Exactly solvable pieces for the SU(4) Heisenberg model on the square-kagome lattice, J = (1, 1)

SU(4) spins, each with four colours, sit on the infinite square-kagome lattice (corner-sharing triangles around squares and octagons). Its 2D cell has six sites (A1, A2, B1 to B4), and B2(0,1) is B2 shifted by (0,1) cells. Each cell's twelve bonds form two symmetry classes:
class 1, J₁ = 1: A1–B1, A1–B2(0,1), A1–B3, A1–B4(0,1), A2–B1(−1,0), A2–B2(−1,0), A2–B3, A2–B4 (making a connected net)
class 2, J₂ = 1: B1–B2, B1–B3, B2–B4, B3–B4 (making squares)
H = Σ J Pᵢⱼ counts each bond once, and Pᵢⱼ swaps two sites' colours. Bound the ground-state energy per site, e.

Decimal bounds are rounded outwards (lower ones down, upper ones up). Gaps and percentages come from the printed numbers.

Let pₖ be the mean of ⟨P⟩ over class k. The classes have 4/3 and 2/3 bonds per site, so e = (4/3)p₁ + (2/3)p₂. An operator inequality on a small piece, averaged over its symmetry copies, constrains p₁ and p₂ in any state. Minimizing e under such constraints gives a lower bound. A piece's sites are numbered as listed. The sum C of all swaps within a set equals Σ (column − row) over the boxes of its Young diagram, which has at most four rows, and subsets' diagrams combine by the Littlewood–Richardson rule. Diagrams are given by row lengths, in the order of the C terms.

Single bonds allow −1 ≤ p₁, p₂ ≤ 1, so e ≥ −2, with the optimum p = (−1, −1).

Stars.
(a) On the four-arm star {A1, B1, B3, B2(0,1), B4(0,1)}, P₁₂+P₁₃+P₁₄+P₁₅ = C(1…5) − C(2…5) has minimum −3, at [2,1³] [2,1,1] (C = −5, −2), and next −2, for example at [2,2,1] [2,2] (C = −2, 0). Its four bonds of class 1 give 4p₁ ≥ −3, which the last optimum's −4 violates.
(b) The four-arm star {B1, A1, B2, B3, A2(1,0)} has the levels of (a). Its bonds 1–2, 1–5 (class 1) and 1–3, 1–4 (class 2) give 2p₁ + 2p₂ ≥ −3, which the last optimum's −4 violates.
By (a) and (b), e = (1/6)(4p₁) + (1/3)(2p₁ + 2p₂) ≥ −1/2 − 1 = −3/2, now at p = (−3/4, −3/4).

Simplices gain nothing, as p = (−3/4, −3/4) still satisfies the one inequality kept for these pieces: 2p₁ + p₂ ≥ −3, from equal weights on the triangle {A1, B1, B3}.

Complete multipartite pieces gain nothing, as p = (−3/4, −3/4) still satisfies the one inequality kept for these pieces: 4p₂ ≥ −4, from equal weights on the square {B1, B4, B2, B3} (opposite corners first).

Pieces with weighted inner bonds gain nothing, as p = (−3/4, −3/4) still satisfies all 10 inequalities kept for these pieces, which aren't listed here.

Trial states give upper bounds.
A group of n sites, antisymmetrized in n colours, has P = −1 inside. Between groups of n and m sites with s colours in common, ⟨P⟩ = s/(nm).
Colour {A1, B2(0,1)} with 1,2, {A2, B4} with 1,2, {B1, B3} with 3,4, {B2, A1(0,−1)} with 3,4, {A2(0,1), B4(0,1)} with 3,4 and {B1(0,1), B3(0,1)} with 1,2, and repeat by (1,0) and (0,2). Then p₁ = (4 × (−1) + 12 × 0)/16 = −1/4 and p₂ = (2 × (−1) + 4 × 0 + 2 × 1/2)/8 = −1/8, so e ≤ −5/12 < −0.4166.
Colour {A1, B1, B3} with 1,2,3, {A2, B1(−1,0), B2(−1,0)} with 1,2,4, {B2, B4, A1(0,−1)} with 1,3,4 and {A2(0,1), B3(0,1), B4(0,1)} with 2,3,4, and repeat by (1,1) and (1,−1). Then p₁ = (8 × (−1) + 8 × 2/9)/16 = −7/18 and p₂ = (4 × (−1) + 4 × 2/9)/8 = −7/18, so e ≤ −7/9 < −0.7777.
Random colours have e = 1/2, and the second state gains 23/18 on that.

Each row keeps the pieces above it, except in the last column. Gaps run from the exact fractions above to the −7/9 of the second state, relative to that gain.
pieces added | inequalities kept for these pieces (the strongest for each left side) | e ≥ | gap | e ≥ from these and single bonds
single bonds | 4 | −2.0000 | 96% | −2.0000
stars | 5 | −1.5000 | 57% | −1.5000
simplices | 1 | −1.5000 | 57% | −2.0000
complete multipartite pieces | 1 | −1.5000 | 57% | −2.0000
pieces with weighted inner bonds | 10 | −1.5000 | 57% | −2.0000
Of the inequalities kept in all rows together, 13 aren't printed above, as no bound in the table needs them.

So −1.5000 ≤ e ≤ −0.7777. The second state leaves slack 13/9 in (a) and 13/9 in (b). Multiplied by 1/6 and 1/3, that is 33% and 67% of the gap of 13/18. With e ≤ −7/9, single bonds and the lettered inequalities force −0.750 ≤ p₁ ≤ −0.083; p₂ ≤ 0.334. Separable pairs have p₁ ≥ 0, so there are entangled bonds in class 1.

With unweighted pieces alone, the bound depends on the number of colours as follows:
colours | inequalities that decide | e ≥
2 | 2p₁ + p₂ ≥ 0 (triangle) | 0
3 | 4p₁ ≥ −2 (four-arm star); 2p₁ + 2p₂ ≥ −2 (four-arm star) | −1
4 | 4p₁ ≥ −3 (four-arm star); 2p₁ + 2p₂ ≥ −3 (four-arm star) | −3/2
5, 6 or 8 | p₁ ≥ −1 (bond); p₂ ≥ −1 (bond) | −2